Which solvable potential comes closest to a Coulomb centre inside an attractive shell?

In the continuum in three dimensions, H = −½∇² + V(r) in atomic units, with V(r) = −1/r − 0.1e^(−(r − 6)²). With n radial nodes, bound the levels (n = 0, ℓ = 3), (n = 0, ℓ = 4), (n = 3, ℓ = 0) and (n = 0, ℓ = 6) by pointwise comparison with solvable potentials. Errors, in brackets, are relative to the binding energy.

Bounds are rounded outwards (lower ones down, upper ones up). Errors and the gap come from the printed numbers.

Let U be V plus the centrifugal term. If U − W ≥ c everywhere, min–max puts each level above c plus W's level, and U − W ≤ c puts it below. Each c is proved in interval arithmetic, for rounded parameters. Only some of the forms tried are listed. On each side the last is the best, leaving aside any that barely improves on a simpler one. Errors are measured from the middle of the node count's interval.

For n = 0, ℓ = 3, U = −1/r − 0.1e^(−(r − 6)²) + 6/r², and a validated node count gives −0.03281 < E < −0.03280.
- The Morse form, W = ½[α²b²(e^(−2α(r − s)) − 2e^(−α(r − s)))], has the level ½[−α²(b − n − ½)²] if b > n + ½, on the whole line, which only lowers it. With α = 0.46, s = 5.51 and b = 0.8: W = 0.067712[e^(−0.92(r − 5.51)) − 2e^(−0.46(r − 5.51))] and U − W ≥ −0.03859, tightest at r ≈ 6.2 and 15. Adding ½[−(0.46·0.3)²] ≈ −0.00952 gives E ≥ −0.0482 (47%).
- The oscillator form, W = ½[s(s − 1)/r² + b²r²], has the level ½[b(4n + 2s + 1)]. With s = 4 and b = 0.011: W = 6/r² + 0.0000605r² and U − W ≤ −0.07419, tightest at r ≈ 20. Adding ½[0.011·9] ≈ 0.04950 gives E ≤ −0.0246 (25%).
- The Coulomb form, W = ½[s(s − 1)/r² − b/r], has the level ½[−b²/(2n + 2s)²]. With s = 4 and b = 2: W = 6/r² − 1/r and U − W ≤ 0, tightest at r = 0 and ∞. Adding ½[−(2/8)²] ≈ −0.03125 gives E ≤ −0.0312 (4.9%).
- From above, the search found no gain from moving s away from 4 in the Coulomb form.
The gap is 52%. This is how far the two best curves lie from U:
r | 6.2 | 10 | 15 | 22 | 30
probability inside r | 2% | 15% | 47% | 84% | 98%
Morse, below | 0.00001 | 0.0147 | 0.0003 | 0.0056 | 0.0119
Coulomb, above | 0.0961 | 1×10⁻⁸ | under 10⁻¹² | under 10⁻¹² | under 10⁻¹²

For n = 0, ℓ = 4, U = −1/r − 0.1e^(−(r − 6)²) + 10/r², and a validated node count gives −0.0200198 < E < −0.0200197.
- Kratzer, with s = 3.1 and b = 0.869: W = 3.255/r² − 0.4345/r and U − W ≥ −0.01186, tightest at r ≈ 6.2 and 24. Adding ½[−(0.869/6.2)²] ≈ −0.00982 gives E ≥ −0.0217 (8.4%).
- Morse, with α = 0.068, s = 20 and b = 2.2: W = 0.01119008[e^(−0.136(r − 20)) − 2e^(−0.068(r − 20))] and U − W ≥ −0.01381, tightest at r ≈ 20 and 35. Adding ½[−(0.068·1.7)²] ≈ −0.006682 gives E ≥ −0.02050 (2.4%).
- Oscillator, with s = 5 and b = 0.00613: W = 10/r² + 0.00001878845r² and U − W ≤ −0.05024, tightest at r ≈ 30. Adding ½[0.00613·11] ≈ 0.03372 gives E ≤ −0.0165 (18%).
- Coulomb, with s = 5 and b = 2: W = 10/r² − 1/r and U − W ≤ 0, tightest at r = 0 and ∞. Adding ½[−(2/10)²] ≈ −0.0200000 gives E ≤ −0.020000 (0.099%).

For n = 3, ℓ = 0, U = −1/r − 0.1e^(−(r − 6)²), and a validated node count gives −0.031796 < E < −0.031795.
- The Eckart form, W = ½[s(s − 1)α²/sinh²(αr) − bα coth(αr)], has the level ½[−b²/(2n + 2s)² − α²(n + s)²] if b > 2α(n + s)². With α = 0.054, s = 1 and b = 4.11: W = −0.11097 coth(0.054r) and U − W ≥ 0.08593, tightest at r ≈ 6.1 and 28. Adding ½[−(4.11/8)² − 0.216²] ≈ −0.15530 gives E ≥ −0.0694 (118%).
- Coulomb, with s = 1 and b = 2: W = −1/r and U − W ≤ 0, tightest at r = 0 and ∞. Adding ½[−(2/8)²] ≈ −0.031250 gives E ≤ −0.03125 (1.7%).

For n = 0, ℓ = 6, U = −1/r − 0.1e^(−(r − 6)²) + 21/r², and a validated node count gives −0.0102040822 < E < −0.0102040821.
- Kratzer, with s = 6.21 and b = 1.61: W = 16.17705/r² − 0.805/r and U − W ≥ −0.002088, tightest at r ≈ 6.2. Adding ½[−(1.61/12.42)²] ≈ −0.008402 gives E ≥ −0.01049 (2.8%).
- Morse, with α = 0.043, s = 42.2 and b = 2.04: W = 0.0038473992[e^(−0.086(r − 42.2)) − 2e^(−0.043(r − 42.2))] and U − W ≥ −0.0080879, tightest at r ≈ 35 and 59. Adding ½[−(0.043·1.54)²] ≈ −0.0021925 gives E ≥ −0.010281 (0.75%).
- The Pöschl–Teller form, W = ½[α²s(s − 1)/sinh²(αr) − α²b(b + 1) sech²(αr)], has the level ½[−α²(b − s − 2n)²] if b > s + 2n. With α = 0.02, s = 4.7 and b = 8.32: W = 0.003478/sinh²(0.02r) − 0.01550848 sech²(0.02r) and U − W ≥ −0.0076307, tightest at r ≈ 35 and 62. Adding ½[−(0.02·3.62)²] ≈ −0.0026209 gives E ≥ −0.010252 (0.47%).
- Oscillator, with s = 7 and b = 0.00242: W = 21/r² + 0.0000029282r² and U − W ≤ −0.02703, tightest at r ≈ 56. Adding ½[0.00242·15] ≈ 0.01815 gives E ≤ −0.0088 (14%).
- Pöschl–Teller, with α = 0.015, s = 7 and b = 16.2: W = 0.004725/sinh²(0.015r) − 0.031347 sech²(0.015r) and U − W ≤ 0.000168, tightest at r ≈ 53. Adding ½[−(0.015·9.2)²] ≈ −0.009522 gives E ≤ −0.00935 (8.4%).
- Coulomb, with s = 7 and b = 2: W = 21/r² − 1/r and U − W ≤ 0, tightest at r = 0 and ∞. Adding ½[−(2/14)²] ≈ −0.010204081633 gives E ≤ −0.01020408163 (5.1×10⁻⁶%).

By these comparisons, the step from (n = 0, ℓ = 3) up to (n = 3, ℓ = 0) is between −0.039 and 0.017, which leaves their order open.